Bounds on the addition energy of a seven-site cluster with 11 bonds in the Hubbard model

The seven sites have one orbital each, and the 11 bonds are 1–2–3–4–5, 1–4, 1–5, 2–4, 2–5, 3–5, 3–6 and 3–7. The Hamiltonian is H = −Σ tᵢⱼhᵢⱼ + U Σ nᵢ↑nᵢ↓, where hᵢⱼ = Σσ (c†ᵢσ cⱼσ + h.c.) hops along a bond. The hopping tᵢⱼ is 0.5 on 2–4, 2–5 and 4–5, and 1 on the other bonds, with U = 12.

E(N) is the lowest energy of this finite lattice model with N electrons and any spin. We bound Δ = E(5) + E(3) − 2E(4).

Bounds are rounded outwards (lower ones down, upper ones up). Differences and percentages come from the printed numbers.

The one-electron levels are −3.1474, −1, 0, 0.5000 (twice), 0.8186 and 2.3289, so four free electrons close a shell below a gap of 1.0000. Site by site, the frontier orbitals are (0.48, 0.16, −0.48, 0.16, 0.16, −0.48, −0.48) at −1 and (0, 0, 0, 0, 0, 0.71, −0.71) at 0.

energy | N = 3 | N = 4 | N = 5 | second difference
free electrons | −7.2948 | −8.2948 | −8.2948 | 1.0000
least interaction energy | 0 | 0 | 0 | 0
best determinant found (upper bounds) | −4.530 | −4.488 | −3.687 | 0.759
numerical eigenvector (upper bounds) | −5.885 | −5.955 | −4.722 | 1.303

The numerical eigenvectors have spins 1/2, 0 and 1/2. To prove Δ > 0, lower bounds on E(3) and E(5) must add up to more than 2×(−5.955) = −11.910. For each N we minimize ⟨H⟩ over moments for which ⟨A†B⟩ is a positive semidefinite matrix and ⟨A†(Σnᵢ − N)⟩ = 0, averaging over the 12 permutations of the sites that preserve H, and verify the dual solution in interval arithmetic. For N = 3 and 5 every multiplet has a member with total Sᶻ = ½, so that is fixed too. Operators that lead to an impossible sector are set to annihilate the state. Rung 0 draws A and B from 1, cᵢσ, nᵢ, nᵢ↑nᵢ↓, cᵢ↑cᵢ↓ and the spins Sᵢ, and each later rung adds a family, all together with adjoints, spin-rotated images and i ↔ j.

rung | added | most moments | seconds | E(3) ≥ | E(4) ≥ | E(5) ≥ | Δ ≥ | Δ ≤
0 | – | 110 | 0.2 | −7.295 | −8.295 | −8.295 | −3.680 | 5.983
1 | nᵢ↓cᵢ↑ on the 7 sites | 154 | 0.2 | −6.270 | −6.451 | −5.718 | −0.078 | 2.295
2 | Sᶻᵢcⱼ↑ + S⁻ᵢcⱼ↓ on the 11 bonds | 320 | 0.6 | −5.981 | −6.060 | −5.112 | 0.817 | 1.513
3 | Sᶻᵢcₖ↑ + S⁻ᵢcₖ↓ on the 8 pairs i, k two bonds apart | 493 | 1.5 | −5.937 | −6.008 | −5.016 | 0.957 | 1.409
4 | c†c and cc on all 21 pairs (the D, Q and G conditions) | 704 | 4.3 | −5.887 | −5.978 | −4.945 | 1.078 | 1.349
5 | three-site density matrices, ρ ⪰ 0 on the 17 connected triples | 1150 | 8.4 | −5.886 | −5.969 | −4.879 | 1.145 | 1.331
6 | Sᶻᵢ(nⱼ↓ − ½)cⱼ↑ + S⁻ᵢ(nⱼ↑ − ½)cⱼ↓ on the 11 bonds | 1307 | 10 | −5.886 | −5.963 | −4.823 | 1.201 | 1.319
7 | nᵢcⱼ↑ on the 11 bonds | 1504 | 16 | −5.886 | −5.960 | −4.800 | 1.224 | 1.313

Rung 2 is the first to prove Δ > 0. By the last, four electrons are favoured over both 3 and 5 for every chemical potential between −5.955 + 5.886 = −0.069 and −4.800 + 5.955 = 1.155. From rung 4 on, the interaction provably widens the free gap of 1.0000. Rung 2 shows that the determinants' 0.759 is too low. The last brackets on the three energies are 0.001, 0.005 and 0.078 wide, which makes that on Δ 0.089 wide, or 6.8% of the trial states' |Δ|.

Rung 7 gives these bounds when it is told less about the sector.

rung 7 with | E(3) ≥ | E(4) ≥ | E(5) ≥ | Δ ≥ | Δ ≤
no condition on Sᶻ | −5.890 | −5.960 | −4.814 | 1.206 | 1.313
only ⟨Σnᵢ⟩ = N | −5.891 | −5.961 | −4.833 | 1.186 | 1.315

These are some of the last rung's uncertified moments, with the symmetry-averaged trial states' in brackets.

moment | N = 3 | N = 4 | N = 5
⟨n₁⟩ | 0.479 (0.479) | 0.517 (0.514) | 0.650 (0.565)
⟨n₂⟩ | 0.417 (0.417) | 0.442 (0.443) | 0.672 (0.754)
⟨n₃⟩ | 0.518 (0.518) | 0.557 (0.555) | 0.635 (0.568)
⟨n₆⟩ | 0.375 (0.375) | 0.800 (0.801) | 0.849 (0.803)
Σ⟨nᵢ↑nᵢ↓⟩ | 0.039 (0.039) | 0.050 (0.050) | 0.063 (0.059)

Around other electron numbers, rung 7 gives:

N | E(N) ≥ | E(N) ≤ | Δ ≥ | trial Δ | Δ ≤
2 | −5.423 | −5.422 | – | – | –
3 | −5.886 | −5.885 | 0.387 | 0.393 | 0.395
4 | −5.960 | −5.955 | 1.224 | 1.303 | 1.313
5 | −4.800 | −4.722 | −0.021 | 0.049 | 0.205
6 | −3.505 | −3.440 | 0.501 | 0.586 | 0.716
7 | −1.579 | −1.572 | 7.963 | 8.084 | 8.098
8 | 8.324 | 8.380 | – | – | –